A lower bound from overlapping impurity models for acridine in the Hubbard model

The molecule is C₁₃H₉N, with the SMILES c1ccc2nc3ccccc3cc2c1. Its 14 heavy atoms, numbered in that order, have one π orbital each, and the 16 bonds are 1–2–…–14, 1–14, 4–13 and 6–11. The Hamiltonian is H = −t Σ hᵢⱼ + Σ εᵢnᵢ + U Σ nᵢ↑nᵢ↓, where hᵢⱼ = Σσ (c†ᵢσ cⱼσ + h.c.) hops along a bond. Here t = 1 and U = 1, so energies are in units of t. The site energy εᵢ is −0.5 on nitrogen 5, and 0 elsewhere.

We bound E₀, the lowest energy of this finite lattice model with 14 π electrons, by writing H as small impurity models plus free electrons.

Bounds are rounded outwards (lower ones down, upper ones up). Gaps and their percentages come from the printed numbers.

The Hückel levels are −2.473, −2, −1.537, −1.414, −1 (twice), −0.514, 0.325, 1 (twice), 1.323, 1.414, 2 and 2.377, so 14 free electrons close a shell below a gap of 0.839. The best determinant found gives −16.362 and a matrix-product state of bond dimension 320 gives E₀ ≤ −16.589. The difference, 0.227, serves as the correlation energy.

Let P be the spin-summed density matrix of free electrons at a temperature τ. For τ = 0.3, the best of seven tried for single atoms, the chemical potential is −0.06 and the occupations, each rounded from its full value, are over 1.99 (×2), 1.99, 1.98, 1.92 (×2), 1.63, 0.43, 0.06 (×2), 0.02, 0.01 and under 0.01 (×2). In P, atom i is tied to just one other orbital, its bath fᵢ ∝ Σ Pᵢⱼcⱼ over j ≠ i. Since n↑n↓ = 0.5(n − 1)² + 0.5(n − 1), we take from H, for each atom, the two-orbital piece 0.5(nᵢ − 1)² − vΣσ(c†ᵢσfᵢσ + h.c.) + a(nᵢ − 1) + b(Σσ f†ᵢσfᵢσ − 1), with fᵢ normalized. What remains has no interaction, and the lowest energies of all the parts add up to a lower bound, although the fᵢ overlap. A piece's lowest energy is taken over all electron numbers. Below, fᵢ is row i of 100P, rounded and without its smallest entries, for the first of the equivalent atoms; v, a and b are tuned; and the slack is the piece's mean in the symmetry-averaged trial state less its bound.

atoms | fᵢ ∝ | v | a | b | energy ≥ | slack
1, 9 | 67c₁₄ + 61c₂ − 21c₄ − 12c₁₂ + 8c₆ − 3c₈ | 0.38 | 0.24 | 0.25 | −0.5501 | 0.024
2, 8 | 67c₃ + 61c₁ − 21c₁₃ − 12c₅ + 8c₁₁ − 3c₉ | 0.39 | 0.3 | 0.31 | −0.5692 | 0.021
3, 7 | 67c₂ + 55c₄ − 27c₁₄ − 9c₆ − 4c₅ | 0.34 | 0.3 | 0.3 | −0.4745 | 0.026
4, 6 | 55c₃ + 55c₅ + 48c₁₃ − 21c₁ − 16c₁₁ − 9c₇ + 8c₉ − 4c₆ + 3c₁₂ | 0.61 | 0.27 | 0.22 | −0.9961 | 0.015
5 | 55c₄ + 55c₆ − 24c₁₂ − 12c₂ − 12c₈ − 4c₃ − 4c₇ | 0.23 | −0.04 | 0.17 | −0.2888 | 0.042
10, 14 | 67c₉ + 54c₁₁ − 27c₇ − 10c₁₃ | 0.34 | 0.32 | 0.3 | −0.4762 | 0.026
11, 13 | 57c₁₂ + 54c₁₀ + 48c₆ − 21c₈ − 16c₄ − 10c₁₄ + 8c₂ | 0.62 | 0.15 | 0.14 | −1.0150 | 0.014
12 | 57c₁₁ + 57c₁₃ − 24c₅ − 12c₁ − 12c₉ + 3c₄ + 3c₆ | 0.26 | 0.3 | 0.21 | −0.3361 | 0.042

The 14 pieces add up to at least −8.7871. H's one-body matrix less theirs has eigenvalues e = −1.9608, −1.6595, −1.1954, −1.0948, −0.7775, −0.4257, −0.4247, −0.4207, −0.4200, −0.3606, −0.0562, 0.0546, 0.4937 and 0.9076, and the remainder is Σ e(n − 1) over those orbitals, plus Σεᵢ + (U/2)(14 − 14) = −0.5. With 14 electrons Σ e(n − 1) is at least −7.737, so E₀ ≥ −0.5 − 7.737 − 8.7871 = −17.0241. The 14 pieces' slacks add up to 0.336, which is 77% of the 0.4351 between this and the upper bound. The pieces take so much hopping that the gap at the Fermi level shrinks from 0.839 to almost nothing in the remainder.

With P unrounded, τ sets how far the baths reach. A piece can also be a bond with its baths (orthogonalized to it and each other), any one-body terms and tuned shares of U. Each bound is found and verified in about 0.4 s for atoms and 2.0 s for bonds, and gaps are shares of the correlation energy.

τ | neighbours' share of Σ Pᵢⱼ², i ≠ j | E₀ ≥ from 14 atoms | gap | E₀ ≥ from 16 bonds | gap
0.1 | 85% | −17.055 | 205% | −16.733 | 63%
0.2 | 88% | −17.010 | 185% | −16.739 | 66%
0.3 | 91% | −17.005 | 183% | −16.762 | 76%
0.5 | 95% | −17.119 | 233% | −16.790 | 89%
0.7 | 97% | −17.290 | 309% | −16.831 | 107%
1 | 99% | −17.457 | 382% | −16.878 | 127%
2 | 99.9% | −17.643 | 464% | −16.932 | 151%

At τ = 0.1, the 22 connected triples with their baths (up to six orbitals, 89 s) give E₀ ≥ −16.623, a gap of 15%. Without baths, the bounds and gaps are −19.814 (1421%) for atoms, −18.964 (1046%) for bonds, −17.889 (573%) for triples and −17.137 (241%) for connected sets of four. At best, −16.623 ≤ E₀ ≤ −16.589. At other U, the best of those temperatures give:

U | best determinant | E₀ ≤ | τ | E₀ ≥ from atoms | gap | τ | E₀ ≥ from bonds | gap
0.5 | −18.119 | −18.175 | 0.1 | −18.296 | 216% | 0.1 | −18.211 | 64%
2 | −12.853 | −13.770 | 0.5 | −14.863 | 119% | 0.7 | −14.193 | 46%
4 | −7.910 | −9.581 | 1 | −11.677 | 125% | 1 | −10.308 | 44%
8 | −4.418 | −5.597 | 2 | −7.734 | 181% | 2 | −6.258 | 56%